Gap of a frustration-free condensate with 4 modes

N bosons with annihilators a, b, c, d have the Hamiltonian H/N, where H = B₁†B₁ + 2B₂†B₂ + B₃†B₃ + 2B₄†B₄ + 2B₅†B₅ + 3B₆†B₆ and
B₁ = ab − ac
B₂ = 2ab − ad
B₃ = b² − c²
B₄ = 2b² − cd
B₅ = bc − c²
B₆ = bd − 2c²
Bound the least nonzero level Δ as N → ∞.

All bounds are rounded outwards (lower ones down, upper ones up). The percentage width comes from the printed bounds.

H is a sum of positive terms hᵢⱼ, one for each pair of particles. On monomials in the creation operators it acts by differentiation, and is an integer matrix. It conserves n(b) + n(c) + n(d). Two particles: H = [[9,−1,−4], [−1,1,0], [−4,0,2]] on ab,ac,ad; H = [[18,0,0,−2,−4], [0,2,0,−4,0], [0,0,3,−12,0], [−2,−2,−6,30,0], [−8,0,0,0,2]] on b²,bc,bd,c²,cd; and H = 0 on any other pair. So a pair term has norm at most 32.95.

Upper bounds. A condensate φ on which every B vanishes has zero energy. Move one boson to an eigenvector of the weighted sum of ∇B∇Bᵀ/|φ|². That state is an eigenstate of H/N up to an error of order 1/√N, so each nonzero eigenvalue x is at least Δ. A search for condensates with low x gave these examples. By amplitudes a:b:c:d,
1:0:0:0 has [[0,0,0,0], [0,9,−1,−4], [0,−1,1,0], [0,−4,0,2]], x²(x² − 12x + 12) = 0, so Δ ≤ 6 − 2√6 ≤ 1.10103.
0:0:0:1 has [[2,0,0,0], [0,3,0,0], [0,0,2,0], [0,0,0,0]], x(x − 2)²(x − 3) = 0, so Δ ≤ 2.
0:1:1:2 has [[0,0,0,0], [0,50,−46,−2], [0,−46,62,−8], [0,−2,−8,5]]/6, x²(2x² − 39x + 82) = 0, so Δ ≤ (39 − √865)/4 ≤ 2.398.
6:1:1:2 has [[0,0,0,0], [0,374,−82,−146], [0,−82,98,−8], [0,−146,−8,77]]/42, x²(98x² − 1281x + 2494) = 0, so Δ ≤ 2.381.
1:1:1:2 has [[0,0,0,0], [0,59,−47,−6], [0,−47,63,−8], [0,−6,−8,7]]/7, x²(49x² − 903x + 2262) = 0, so Δ ≤ 2.991.
1:2:2:4 has [[0,0,0,0], [0,209,−185,−12], [0,−185,249,−32], [0,−12,−32,22]]/25, x²(625x² − 12000x + 26724) = 0, so Δ ≤ 2.572.

Lower bounds. H² sums products of pair terms that coincide (≥ 0), share one particle (T) or are disjoint (R ≥ 0). If T + tR ≥ κH for n particles and some fixed t, averaging over the n-subsets of N particles gives T + tR(n − 3)/(N − 3) ≥ κH(N − 2)/(n − 2). For large N the left side is at most H², so Δ ≥ κ/(n − 2). For n = 3, κ is the least generalized eigenvalue away from the zero mode. On the classes of connected states on which H acts:
a²b,a²c,a²d: H = [[18,−2,−8], [−2,2,0], [−8,0,4]], T = [[196,−20,−88], [−20,4,8], [−88,8,40]], κ² − 12κ + 12 = 0, κ = 6 − 2√6
ab²,abc,abd,ac²,acd,ad²: H = [[36,−1,−4,−2,−4,0], [−2,12,0,−6,−4,0], [−8,0,14,−12,−1,−8], [−2,−3,−6,32,0,0], [−8,−4,−1,0,5,0], [0,0,−4,0,0,4]], T = [[810,−20,−152,14,−76,32], [−40,68,20,−112,−16,0], [−304,20,134,−140,23,−56], [14,−56,−70,130,14,48], [−152,−16,23,28,16,0], [32,0,−28,48,0,8]], 2043κ⁵ − 64566κ⁴ + 347493κ³ + 1268130κ² − 6553692κ − 6107000 = 0, κ = −3.975
b³,b²c,b²d,bc²,bcd,bd²,c³,c²d,cd²: H = [[54,0,0,−2,−4,0,0,0,0], [0,22,0,−4,0,0,−6,−8,0], [0,0,24,−12,0,0,0,−2,−8], [−6,−4,−12,34,0,0,−12,0,0], [−24,0,0,0,7,0,−36,−4,0], [0,0,0,0,0,6,0,−12,0], [0,−2,0,−4,−6,0,90,0,0], [0,−8,−2,0,−2,−12,0,34,0], [0,0,−8,0,0,0,0,0,4]], T = [[1944,0,0,−80,−164,0,168,16,0], [0,192,16,−80,40,96,−336,−288,0], [0,16,266,−300,0,0,144,−20,−64], [−240,−80,−300,368,64,0,−1080,56,96], [−984,80,0,128,240,0,−2304,−36,0], [0,96,0,0,0,18,0,−84,0], [168,−112,48,−360,−384,0,5424,24,0], [48,−288,−20,56,−18,−84,72,320,0], [0,0,−64,96,0,0,0,0,8]], κ = −5.898
That proves nothing.
For n = 4, t = 1, κ is the least generalized eigenvalue away from the zero mode. On the classes of connected states on which H acts:
a³b,a³c,a³d: H = [[27,−3,−12], [−3,3,0], [−12,0,6]], T + R = [[588,−60,−264], [−60,12,24], [−264,24,120]], κ² − 24κ + 48 = 0, κ = 12 − 4√6
a²b²,a²bc,a²bd,a²c²,a²cd,a²d²: H = [[54,−2,−8,−2,−4,0], [−4,22,0,−8,−8,0], [−16,0,25,−12,−2,−16], [−2,−4,−6,34,0,0], [−8,−8,−2,0,8,0], [0,0,−8,0,0,8]], T + R = [[2336,−96,−536,32,−136,128], [−192,376,64,−272,−136,0], [−1072,64,640,−280,18,−352], [32,−136,−140,272,36,96], [−272,−136,18,72,84,16], [128,0,−176,96,8,112]], κ = −2.155
the 10 states connected to ab³: κ = −4.553
the 14 states connected to b⁴: κ = −7.416
That proves nothing.

Lower bounds on Δ as n grows. Knabe's version uses only the n-particle gap ε and the pair term's norm, and the other columns are κ/(n − 2):
n | largest matrix | gap ε of H ≥ | Knabe (ε − 32.95)/(n − 2) | t = 0 | t = 1 | t = 100 | seconds
3 | 9 | 0.9987 | none | fails (≈ −5.9) | fails (≈ −5.9) | fails (≈ −5.9) | 0.02
4 | 14 | 1.843 | none | fails (≈ −4.2) | fails (≈ −3.7) | fails (≈ −0.45) | 0.03
5 | 20 | 2.846 | none | fails (≈ −3.3) | fails (≈ −2.6) | 0.380 | 0.04
7 | 35 | 5.259 | none | fails (≈ −2.3) | fails (≈ −1.5) | 0.971 | 0.06
10 | 65 | 9.742 | none | fails (≈ −1.5) | fails (≈ −0.71) | 1.10102 | 0.1
15 | 135 | 15.41 | none | fails (≈ −0.93) | 0.00172 | 1.10102 | 0.5
25 | 350 | 26.42 | none | fails (≈ −0.46) | 0.764 | 1.10102 | 3

So 1.10102 ≤ Δ ≤ 1.10103, a width of under 0.001% of the upper bound. A worst state (uncertified) at n = 25, t = 100 has mean composition 96:≈0:3:1%, against 100:0:0:0% for the best condensate above.